An atom without the Pauli principle: 60 bosons around a charge 60

In atomic units and in the continuum, 60 bosons of unit mass around a fixed charge 60 have H = Σ (pᵢ²/2 − 60/rᵢ) + Σ 1/rᵢⱼ, with 1770 pairs. Bound the lowest energy E.

Final and intermediate bounds are rounded outwards (lower ones down, upper ones up), with their coefficients rounded in the safe direction. Gaps and percentages come from the printed numbers.

1. No repulsion. All 60 can be in 1s, so E ≥ −60·60²/2 = −108000.

2. Pair projections. Let Pᵢ project particle i on e^(−60r), outside which its energy is at least −450. Two particles in e^(−60r) have ⟨r₁₂⟩ = 7/192, so by Cauchy–Schwarz 1/rᵢⱼ ≥ (192/7)PᵢPⱼ. With n = Σ Pᵢ,
H ≥ −27000 − 1350n + (96/7)n(n − 1).
Raising n lowers this while n < 1575/32, so the worst n is 50: E ≥ −27000 − 67500 + 33600 = −60900.

3. Hulthén screening. With v = δ/(e^(δr) − 1), 60 bosons in the potential −60v have at least S = −30(60 − δ/2)² = −108000 + 1800δ − 15δ²/2. A cloud with potential Q(1/r − v) turns p²/2 − 60/r into Q/60 of the screened operator plus 1 − Q/60 of the bare one, and each is filled separately. The kernel w = 1/r − v has a positive Fourier transform (Mathieu's inequality), and w(0) = δ/2. So the w-energy of 60 unit charges and a central −Q, self-energies included, isn't negative: Σ 1/rᵢⱼ ≥ QΣ w(rᵢ) − (60 + Q²)δ/4. Here and below, the rows show the best Q from a scan of integers, and a few others.
Q = 30: E ≥ (1/2)S − (1/2)·108000 − (60/4 + 900/4)δ ≥ −108000 + 660δ − 3.75δ², at least −78960 for δ = 88.
Q = 40: E ≥ (2/3)S − (1/3)·108000 − (60/4 + 1600/4)δ ≥ −108000 + 785δ − 5δ², at least −77190 for δ = 78.
Q = 60: E ≥ S − (60/4 + 3600/4)δ ≥ −108000 + 885δ − 7.5δ², at least −81900 for δ = 59.

4. Onsager's inequality with a fitted potential. The kernel (1 − e^(−μr))/r < 1/r is positive definite, and completing its square about a potential u(r)/r with u(0) = 0 gives Σ 1/rᵢⱼ ≥ Σ u(rᵢ)/rᵢ − ½∫(u′² + u″²/μ²)dr − 30μ. Choose a positive orbital φ with the cusp 60, and read off the Φ = u/r that makes it the ground state of p²/2 − 60/r + Φ. The rows are at and near φ's optimized power.
For φ = y·e^(−30r) with y = 1/(1 + 30r), the level is −450 and Φ = 1800y + 900y². Then u′ = 900y² + 1800y³, u″ = −30(1800y³ + 5400y⁴) and dr = −dy/(30y²), so
∫u′² = (900²/3 + 900·900 + 0.8·900²)/30 = 57600, ∫u″² = 30·(0.8·900² + 4·900·900 + 36·900²/7) ≤ 241700000,
and μ = 200 gives E ≥ −60·450 − 57600/2 − 241700000/(2·200²) − 6000 ≥ −64830.
For φ = y²·e^(−20r) with y = 1/(1 + 20r), the level is −200 and Φ = 1600y + 1200y². Then u′ = 400y² + 2400y³, u″ = −20(800y³ + 7200y⁴) and dr = −dy/(20y²), so
∫u′² = (400²/3 + 400·1200 + 0.8·1200²)/20 ≤ 84270, ∫u″² = 20·(0.8·400² + 4·400·1200 + 36·1200²/7) ≤ 189100000,
and μ = 200 gives E ≥ −60·200 − 84270/2 − 189100000/(2·200²) − 6000 ≥ −62500.

5. A trial state. All 60 in e^(−ζr), where ⟨1/r₁₂⟩ = 5ζ/8, have ⟨H⟩ = 30ζ² − 3600ζ + 4425ζ/4. At ζ = 665/16, E ≤ −60·(665/16)²/2 ≤ −51820.

Result: −60900 ≤ E ≤ −51820. Relative to the trial energy's rise above step 1, 56180, the gaps are 16.2% (pair projections), 45.2% (Onsager, Hulthén cloud) and 19.0% (Onsager, fitted orbital). The best product state has −53410 (uncertified), 7490 above the lower bound and 1590 below the upper. For the power 2, the terms in μ come to about 8360, or 78.3% of that bound's gap of 10680.

Second case. 60 bosons of unit mass around a fixed charge 75 have H = Σ (pᵢ²/2 − 75/rᵢ) + Σ 1/rᵢⱼ, with 1770 pairs.

1. No repulsion. All 60 can be in 1s, so E ≥ −60·75²/2 ≥ −168800.

2. Pair projections. Let Pᵢ project particle i on e^(−75r), outside which its energy is at least −5625/8. Two particles in e^(−75r) have ⟨r₁₂⟩ = 7/240, so by Cauchy–Schwarz 1/rᵢⱼ ≥ (240/7)PᵢPⱼ. With n = Σ Pᵢ,
H ≥ −84375/2 − 16875n/8 + (120/7)n(n − 1).
Raising n lowers this while n < 7875/128, so the worst n is 60: E ≥ −84375/2 − 253125/2 + 424800/7 = −756450/7 ≥ −108100.

3. Hulthén screening. With v = δ/(e^(δr) − 1), 60 bosons in the potential −75v have at least S = −30(75 − δ/2)² = −168750 + 2250δ − 15δ²/2.
Q = 30: E ≥ (2/5)S − (3/5)·168800 − (60/4 + 900/4)δ ≥ −168800 + 660δ − 3δ², at least −132500 for δ = 110.
Q = 40: E ≥ (8/15)S − (7/15)·168800 − (60/4 + 1600/4)δ ≥ −168800 + 785δ − 4δ², at least −130300 for δ = 98.
Q = 60: E ≥ (4/5)S − (1/5)·168800 − (60/4 + 3600/4)δ ≥ −168800 + 885δ − 6δ², at least −136200 for δ = 74.

4. Onsager's inequality with a fitted potential. The kernel (1 − e^(−μr))/r < 1/r is positive definite, and completing its square about a potential u(r)/r with u(0) = 0 gives Σ 1/rᵢⱼ ≥ Σ u(rᵢ)/rᵢ − ½∫(u′² + u″²/μ²)dr − 30μ.
For φ = y^0.7·e^(−44.9r) with y = 1/(1 + 43r), the level is −1008.005 and Φ = 2645.79y + 1100.155y². Then u′ = 1545.635y² + 2200.31y³, u″ = −43(3091.27y³ + 6600.93y⁴) and dr = −dy/(43y²), so
∫u′² = (1545.635²/3 + 1545.635·1100.155 + 0.8·1100.155²)/43 ≤ 80590, ∫u″² = 43·(0.8·1545.635² + 4·1545.635·1100.155 + 36·1100.155²/7) ≤ 642400000,
and μ = 300 gives E ≥ −60·1008.005 − 80590/2 − 642400000/(2·300²) − 9000 ≥ −113400.
For φ = y^1.3·e^(−36r) with y = 1/(1 + 30r), the level is −648 and Φ = 2574y + 1345.5y². Then u′ = 1228.5y² + 2691y³, u″ = −30(2457y³ + 8073y⁴) and dr = −dy/(30y²), so
∫u′² = (1228.5²/3 + 1228.5·1345.5 + 0.8·1345.5²)/30 ≤ 120200, ∫u″² = 30·(0.8·1228.5² + 4·1228.5·1345.5 + 36·1345.5²/7) ≤ 513900000,
and μ = 260 gives E ≥ −60·648 − 120200/2 − 513900000/(2·260²) − 7800 ≥ −110600.

5. A trial state. All 60 in e^(−ζr), where ⟨1/r₁₂⟩ = 5ζ/8, have ⟨H⟩ = 30ζ² − 4500ζ + 4425ζ/4. At ζ = 905/16, E ≤ −60·(905/16)²/2 ≤ −95900.

Result: −108100 ≤ E ≤ −95900. Relative to the trial energy's rise above step 1, 72900, the gaps are 16.7% (pair projections), 47.2% (Onsager, Hulthén cloud) and 20.2% (Onsager, fitted orbital). The best product state has −97500 (uncertified). For the power 1.3, the terms in μ come to about 11600, or 78.9% of that bound's gap of 14700.